Bottom of the lowest band, from local energies, in a hexagonal lattice with space group P6/mmm

A particle in the infinite continuum has H = −∇² + V, where

V = −1.5 C₁
C₁ = [cos x + cos y + cos(x − y)] cos z

The coordinates are the phases bᵢ·r of the cell's reciprocal basis, so ∇² = ∂x² + ∂x∂y + ∂y² + 0.25∂z², with energies in units of ħ²b₁²/2m. Reciprocal vectors G = (h, j, l) have integer entries, and |G|² = h² + hj + j² + 0.25l². Bound the least energy E₀, which is measured from V's mean.

Bounds are rounded outwards (lower ones down, upper ones up). Percentages come from the printed numbers.

Term by term, V ≥ v = −(1.5×3) = −4.5. To improve on E₀ ≥ −4.5, write H = (∇ + ∇S)†·(∇ + ∇S) + ε, with S real and periodic. Here ε = V + ∇²S − |∇S|² is the local energy of exp(−S). The first term is nonnegative and annihilates exp(−S), so min ε ≤ E₀ ≤ max ε (Barta).

Build S from C₁. Each symmetrized wave C below has −∇²C = tC, so its coefficient in ∇Cᵢ·∇Cⱼ is that in CᵢCⱼ times (tᵢ + tⱼ − t)/2.

wave | t | size at most
C₁ | 1.25 | 3
C₂ = cos x + cos y + cos(x − y) | 1 | 3
C₃ = cos 2z | 1 | 1
C₄ = [cos x + cos y + cos(x − y)] cos 2z | 2 | 3
C₅ = cos(2x − y) + cos(x − 2y) + cos(x + y) | 3 | 3
C₆ = cos 2x + cos 2y + cos(2x − 2y) | 4 | 3
C₇ = [cos(2x − y) + cos(x − 2y) + cos(x + y)] cos 2z | 4 | 3
C₈ = [cos 2x + cos 2y + cos(2x − 2y)] cos 2z | 5 | 3

C₁² = 3/4 + (1/2) C₂ + (3/4) C₃ + (1/2) C₄ + (1/2) C₅ + (1/4) C₆ + (1/2) C₇ + (1/4) C₈, so |∇C₁|² = 15/16 + (3/8) C₂ + (9/16) C₃ + (1/8) C₄ − (1/8) C₅ − (3/16) C₆ − (3/8) C₇ − (5/16) C₈

For S = s₁C₁, ε has mean −0.9375 s₁², and its terms include C₁ times −1.5 − 1.25 s₁.

The coefficient −1.2 would make ∇²S cancel V. Tuned for a term-by-term estimate, S = −0.31 C₁ gives
ε = −0.09009375 − 1.1125 C₁ − 0.0360375 C₂ − 0.05405625 C₃ − 0.0120125 C₄ + 0.0120125 C₅ + 0.01801875 C₆ + 0.0360375 C₇ + 0.03003125 C₈.
The waves add up to at most 3.825 in size, so E₀ ≥ −3.92.

Tuned for the true minimum, S = −0.64 C₁ gives
ε = −0.384 − 0.7 C₁ − 0.1536 C₂ − 0.2304 C₃ − 0.0512 C₄ + 0.0512 C₅ + 0.0768 C₆ + 0.1536 C₇ + 0.128 C₈.
Subdivision proves −2.34 ≤ ε ≤ 2.2 everywhere.

Since min ε is concave in S, it can be maximized numerically, and then proved by subdivision. The listed waves join S in order of their terms' sizes in the last ε above. The shortfall is measured from the upper end of −1.8800 ≤ E₀ ≤ −1.8799, which Ritz's method and a Schur complement give in 903 fully symmetric functions (the ground state is positive, so it has that symmetry).

waves in S | rounded coefficient of C₁ | E₀ ≥ | relative shortfall | time
C₁ | −0.64 | −2.331 | 24% | 67 ms
+ C₂, C₇ | −0.86 | −2.162 | 15% | 0.9 s
+ C₃, C₆, C₈ | −0.83 | −1.989 | 5.8% | 0.6 s
+ C₄, C₅ | −0.88 | −1.978 | 5.2% | 0.7 s
+ 8 more from the previous row's ε | −1.0 | −1.913 | 1.8% | 0.9 s

Add one wave to C₁ and optimize again, for six of the seven others. C₂ with a rounded coefficient of 0.14 gives E₀ ≥ −2.259 (removing 16% of the shortfall), C₃ with −0.16 gives −2.176 (34%), C₄ with −0.055 gives −2.247 (19%), C₆ with 0.029 gives −2.194 (30%), C₇ with 0.067 gives −2.180 (33%) and C₈ with 0.037 gives −2.176 (34%).

Second-order perturbation theory gives −1.5²×(3/4)/1.25 ≈ −1.350, which is provably too high, by about 28% of |E₀|.